Local energies of the spin-½ Heisenberg two-leg ladder

Each cell n ∈ ℤ has spins aₙ and bₙ of length ½ (ħ = 1), and

H = Σₙ [aₙ·aₙ₊₁ + bₙ·bₙ₊₁ + aₙ·bₙ].

Bound the ground-state energy per cell, e, by Barta's inequality with Jastrow functions.

Bounds are rounded outwards (lower ones down, upper ones and ⟨H⟩ up), but a fraction's decimal after ≈ is rounded to the nearest. Gaps come from the printed bounds.

Turning a₁, b₂, a₃, b₄, … by π about z leaves no positive off-diagonal element. The ground state is then nonnegative, so for any ψ > 0, e is an average of the local energy Hψ/ψ per cell over configurations, and at least its minimum. A pattern lists the sites in the order a₁, b₁, a₂, … and repeats.

For ψ = 1 the local energy is 0.75 on ↑↑, −0.25 on ↑↓, −0.75 on ↑↑↑↓, −1.25 on ↑↑↓↓, −2.25 on ↑↓↓↑ and −19/12 on ↑↓↑↓↓↑, and a search of all patterns finds nothing lower than −2.25.

For ψ = Πₙ u^(2 aᶻₙbᶻₙ) v^(2 bᶻₙaᶻₙ₊₁), lowering aᶻₙ and raising aᶻₙ₊₁ multiplies ψ by u^(−2bᶻₙ + 2bᶻₙ₊₁) v^(−2bᶻₙ₋₁ + 2bᶻₙ); lowering bᶻₙ and raising bᶻₙ₊₁, by u^(−2aᶻₙ + 2aᶻₙ₊₁) v^(−2aᶻₙ₊₁ + 2aᶻₙ₊₂); lowering aᶻₙ and raising bᶻₙ, by v^(−2bᶻₙ₋₁ + 2aᶻₙ₊₁) (with the values before the move).

pattern | local energy | at u = 7/6, v = 7/5
↑↑ | 0.75 | 0.7500
↑↓ | 0.25 − 0.5v² | −0.7300
↑↑↑↓ | −0.75 | −0.7500
↑↑↓↓ | −0.25 − u⁻²v² | −1.6900
↑↓↓↑ | −0.75 − 0.5v⁻² − u²v⁻² | −1.6995
↑↑↓↑↑↓ | −7/12 − (1/3)(v² + u²) | −1.6904

Each piece of the local energy depends on at most five consecutive spins, so a configuration is a path through overlapping words, and the lowest is a cycle. The table shows a few, including the lowest from a search of them all, the pattern ↑↓↓↑, so e ≥ −1499/882 ≈ −1.6995.

For ψ = Πₙ u^(2 (aᶻₙbᶻₙ + aᶻₙaᶻₙ₊₁ + bᶻₙbᶻₙ₊₁)), lowering aᶻₙ and raising aᶻₙ₊₁ multiplies ψ by u^(−2aᶻₙ₋₁ − 2bᶻₙ + 2bᶻₙ₊₁ + 2aᶻₙ₊₂); lowering bᶻₙ and raising bᶻₙ₊₁, by u^(−2bᶻₙ₋₁ − 2aᶻₙ + 2aᶻₙ₊₁ + 2bᶻₙ₊₂); lowering aᶻₙ and raising bᶻₙ, by u^(−2aᶻₙ₋₁ + 2bᶻₙ₋₁ − 2aᶻₙ₊₁ + 2bᶻₙ₊₁).

pattern | local energy | at u = 10/13
↑↑ | 0.75 | 0.7500
↑↓ | 0.25 − 0.5u⁻⁴ | −1.1781
↑↑↑↓ | −0.25 − 0.5u² | −0.5459
↑↑↓↓ | −1.25 | −1.2500
↑↓↓↑ | −0.75 − 1.5u⁴ | −1.2752
↑↓↑↓↓↑ | −0.75 − (2/3)u² − (1/6)u⁴ | −1.2028

With words of seven spins, the search finds no cycle below the pattern ↑↓↓↑, so e ≥ −1.2752.

A matrix-product state of bond dimension 32 gives e ≤ −1.156. Each row below optimizes one factor for every product of z components of its type and of even degree. Distances count places in the order above. The factors printed above were simplified, so a row of the same type can do better. A gap is the distance to −1.156 as a fraction of |e| ≈ 1.156.

products | factors | e ≥ | gap | some lowest patterns | ⟨H⟩ in ψ | time
pairs, distance ≤ 1 | 2 | −1.696 | 47% | ↑↑↓↓, ↑↓↓↑, ↑↓↓↑↓↓ | −0.561 | 0.01 s
pairs, distance ≤ 2 | 4 | −1.25001 | 8.1% | ↑↓, ↑↑↓↓, ↑↓↓↑ | −1.027 | 0.02 s
pairs, distance ≤ 3 | 6 | −1.25001 | 8.1% | ↑↓, ↓↑, ↑↑↓↓ | −1.027 | 0.01 s
pairs, distance ≤ 4 | 8 | −1.25001 | 8.1% | ↑↓, ↓↑, ↑↑↓↓ | −1.027 | 0.03 s
pairs, distance ≤ 5 | 10 | −1.25001 | 8.1% | ↑↓, ↓↑, ↑↑↓↓ | −0.998 | 0.1 s
pairs, distance ≤ 6 | 12 | −1.224 | 5.9% | ↑↓, ↓↑, ↑↑↓↓ | not computed | 0.7 s
degree ≤ 4, distance ≤ 3 | 8 | −1.245 | 7.7% | ↑↑↓↓, ↑↓↓↑, ↑↑↓↑↓↓ | −0.991 | 0.03 s
degree ≤ 4, distance ≤ 4 | 16 | −1.227 | 6.1% | ↑↓, ↑↑↓↓, ↑↓↓↑ | −1.082 | 0.09 s

So local energies and that state give −1.224 ≤ e ≤ −1.156. The lower bound comes from the optimized factors of the row “pairs, distance ≤ 6”, by a separate certificate that is not printed. For comparison, locally translation-invariant density matrices on ten spins give e ≥ −1.169 (0.5 s), a gap of 0.013, which is 5.2 times narrower than the 0.068 of local energies. Altogether, with those density matrices, −1.169 ≤ e ≤ −1.156.